The hyperfine ground state of a donor with 27 nuclei

A spin 1/2, S₁, has H = Σ A S₁·I (model values, MHz) with 1 × ²⁰⁹Bi (I = 9/2, A = 50), 4 × ²⁹Si (I = 1/2, A = 15), 4 × ²⁹Si (I = 1/2, A = 8), 6 × ²⁹Si (I = 1/2, A = 6) and 12 × ²⁹Si (I = 1/2, A = 3). Bound the lowest energy E₀.

Bounds are rounded outwards (lower ones down, upper ones up), term by term in the sums for δ. Errors come from the printed bounds.

E₀ is at least the sum of the minima of H's parts, and for spins a ≤ b a dot product lies between −a(b+1) and ab. Nucleus by nucleus, E₀ ≥ −50×(1/2)×(9/2 + 1) − 4×15×(1/2)×(1/2 + 1) − 4×8×(1/2)×(1/2 + 1) − 6×6×(1/2)×(1/2 + 1) − 12×3×(1/2)×(1/2 + 1) = −260.5.

Call the groups' total spins S₂ to S₆. A star of bonds has no sign problem, so by Perron–Frobenius the ground state has each at its largest size, K = 9/2 for S₂, 4×1/2 = 2 for S₃, 4×1/2 = 2 for S₄, 6×1/2 = 3 for S₅ and 12×1/2 = 6 for S₆. Lieb–Mattis gives its total spin, S = |9/2 + 2 + 2 + 3 + 6 − 1/2| = 17. The collinear state gives E₀ ≤ −(1/2)×(50×9/2 + 15×2 + 8×2 + 6×3 + 3×6) = −153.5, and group by group E₀ ≥ −50×(1/2)×(9/2 + 1) − 15×(1/2)×(2 + 1) − 8×(1/2)×(2 + 1) − 6×(1/2)×(3 + 1) − 3×(1/2)×(6 + 1) = −194.5.

Slice the couplings into nested layers, each with one coupling to a sum of spins S(…):
  35 S₁·S₂ ≥ −35×(1/2)×(9/2 + 1) = −96.25
  7 S₁·S(2,3) ≥ −7×(1/2)×(13/2 + 1) = −26.25
  2 S₁·S(2,3,4) ≥ −2×(1/2)×(17/2 + 1) = −9.5
  3 S₁·S(2,3,4,5) ≥ −3×(1/2)×(23/2 + 1) = −18.75
  3 S₁·S(2…6) ≥ −3×(1/2)×(35/2 + 1) = −27.75
So E₀ ≥ −178.5.

For spin 1/2 and A > 0 the ground state has every group up and the central spin down, mixed with single flip-flops. Its energy is −ΣAK/2 − δ, where the secular equation reads δ = Σ A²K/(2ΣAK + 2δ − A). Here 2ΣAK = 614 and A²K = 50²×9/2 = 11250, 15²×2 = 450, 8²×2 = 128, 6²×3 = 108, 3²×6 = 54. The right side falls with δ, so upper and lower bounds alternate, starting from half the largest A:
  δ ≤ 25 gives δ ≥ 11250/614 + 450/649 + 128/656 + 108/658 + 54/661 ≥ 18.32 + 0.69 + 0.19 + 0.16 + 0.08 = 19.44
  δ ≥ 19.44 gives δ ≤ 11250/602.88 + 450/637.88 + 128/644.88 + 108/646.88 + 54/649.88 ≤ 18.67 + 0.71 + 0.2 + 0.17 + 0.09 = 19.84
  δ ≤ 19.84 gives δ ≥ 11250/603.68 + 450/638.68 + 128/645.68 + 108/647.68 + 54/650.68 ≥ 18.635 + 0.704 + 0.198 + 0.166 + 0.082 = 19.785
  δ ≥ 19.785 gives δ ≤ 11250/603.57 + 450/638.57 + 128/645.57 + 108/647.57 + 54/650.57 ≤ 18.64 + 0.705 + 0.199 + 0.167 + 0.084 = 19.795
So E₀ ≥ −(614/4 + 19.795) = −173.295, and E₀ ≤ −173.285.

From above, couple spins of sizes a and b to c (a ⊗ b → c), step by step. In a coupled state Sᵢ acts as gᵢS(X) (projection theorem), with g = 1 at first. Joining X to Y adds the energy G times the product S(X)·S(Y), where G = Σ A gᵢgⱼ over the bonds between them:
  Align S(3,4,5,6) to 13: g = 2/13 for spin 2, 3/13 for spin 3 and 6/13 for spin 6.
  S₁ with S₂, 1/2 ⊗ 9/2 → 4: product (20 − 0.75 − 24.75)/2 = −2.75, G = 50, energy −137.5; g scales by (0.75 − 2.75)/20 = −1/10 and 11/10.
  S(1,2) with S(3,4,5,6), 4 ⊗ 13 → 17: product (306 − 20 − 182)/2 = 52, G = 15×(−1/10)×(2/13) + 8×(−1/10)×(2/13) + 6×(−1/10)×(3/13) + 3×(−1/10)×(6/13) = −41/65, energy −32.8.
So E₀ ≤ −137.5 − 32.8 = −170.3, with S = 17.

Diagonalizing 6 states certifies −173.2915 ≤ E₀ ≤ −173.2914 MHz. Measured from the upper end, and relative to the 19.7914 that it gains below the collinear state, the errors are 441% for nuclei, 107% for groups, 26% for layers, 0.018% for δ's lower bound on E₀ and 15% for the coupled state. At total Sᶻ = 17, ⟨Sᶻ⟩ ≈ −0.439 for S₁, 4.442 for S₂, 1.998 for S₃, 1.999 for S₄, 3.000 for S₅ and 6.000 for S₆.